Rydberg blockade on a 10-site patch of the triangular lattice, at detuning Δ = 0

10 atoms sit on a triangular grid of spacing 1:
   1   2   3
 4   5   6   7
   8   9  10
A radius of 1.3 blockades 19 pairs: 1–2, 1–4, 1–5, 2–3, 2–5, 2–6, 3–6, 3–7, 4–5, 4–8, 5–6, 5–8, 5–9, 6–7, 6–9, 6–10, 7–10, 8–9, 9–10. No such pair may be doubly excited. In units of half the Rabi frequency, H = −Σ σˣᵢ − Δk on the allowed configurations, where k counts excited atoms and Δ = 0. Bound the lowest energy E₀.

Bounds, including those on Hψ/ψ, ⟨k⟩ and the cliques' levels, are rounded outwards (lower ones down, upper ones up). Widths come from the printed bounds.

Keeping the blockade only inside the cliques {1,2,5}, {3,7}, {4,8}, {6,9,10} enlarges the space, which can only lower the energy. Each clique is then a superatom whose drive grows as √size, with lowest level −√3 > −1.733 and −√2 > −1.415, so E₀ ≥ −2×1.733 − 2×1.415 = −6.296.

Off-diagonal elements are ≤ 0, so E₀ ≥ min Hψ/ψ for any ψ > 0 (Barta). The N(k) configurations with k excitations leave at most F(k) atoms free to be excited. Take ψ = 0.63ᵏ. Then Hψ/ψ (last column) is lowest for an excited set that leaves the most free:
k | N | such a set | its free atoms | F | −k/0.63 − 0.63F ≥
0 | 1 | {} | {1…10} | 10 | −6.3
1 | 10 | {1} | {3,6…10} | 6 | −5.37
2 | 26 | {1,8} | {3,6,7,10} | 4 | −5.7
3 | 18 | {1,3,8} | {10} | 1 | −5.4
4 | 2 | {1,3,8,10} | {} | 0 | −6.35
So this ψ gives E₀ ≥ −6.35. From above, ψ = 0.55ᵏ weights the rows by N×0.3025ᵏ ≈ 1, 3.03, 2.38, 0.498, 0.0167. The unrounded weights give ⟨k⟩ ≥ 1.3506, so E₀ ≤ −(2/0.55)⟨k⟩ ≤ −4.91.

Now let ψ be any function of k. Barta gives E₀ ≥ −5.61 if every ratio r(k) = ψ(k+1)/ψ(k) has F(k)r(k) ≤ 5.61 − k/r(k−1). Rounding each down:
  r(0) = 5.61/10 → 0.561
  r(1) = (5.61 − 1/0.561)/6 → 0.637
  r(2) = (5.61 − 2/0.637)/4 → 0.617
  r(3) = (5.61 − 3/0.617)/1 → 0.747
and finally 5.61 − 4/0.747 ≈ 0.26 ≥ 0. This is a tridiagonal eigenproblem with squared off-diagonals (k+1)F(k) = 10, 12, 12, 4. Rayleigh's upper bound replaces F(k) by its mean (k+1)N(k+1)/N(k), giving 10, 2²×26/10 ≈ 10.4, 3²×18/26 ≈ 6.23, 4²×2/18 ≈ 1.78.

Or each excited atom brings its own factor:
atoms | neighbours | factor | true occupation ≈
1, 3, 8, 10 | 1: {2,4,5} | 0.67 | 0.19
4, 7 | 4: {1,5,8} | 0.67 | 0.16
2, 9 | 2: {1,3,5,6} | 0.67 | 0.15
5, 6 | 5: {1,2,4,6,8,9} | 0.33 | 0.04
Of the 57 configurations, none is worse than the first of these three:
  none excited, all free: −8×0.67 − 2×0.33 ≥ −6.020
  {1,6,8} excited, none free: −2/0.67 − 1/0.33 ≥ −6.016
  {2,4,7,9} excited, none free: −4/0.67 ≥ −5.971
So E₀ ≥ −6.020, against −6.35 with one factor.

Barta's and Rayleigh's bounds, each optimized separately, with parameters counted after symmetry and widths relative to the 5.0363 that driving provably gains:
  ψ(k), from the two tridiagonal eigenvalues (4 parameters): [−5.6009, −4.9358], 13%
  a factor per excited atom (4 parameters): [−6.0001, −5.0066], 20%
  × a function of k (7 parameters): [−5.3655, −5.0177], 6.9%
  × a factor per free atom (11 parameters): [−5.1014, −5.0349], 1.3%
  × pair factors at distance 2 in the blockade graph (15 parameters): [−5.0686, −5.0356], 0.66%
  eigenvector (all 57 configurations): [−5.0364, −5.0363]

Eigenvectors also give E₀ ≥ −4.6875 at Δ = −0.25 and −5.424 at 0.25. By concavity in Δ, the ground state's ⟨k⟩ lies between 4(5.0363 − 4.6875) = 1.3952 and 4(5.424 − 5.0363) = 1.5508.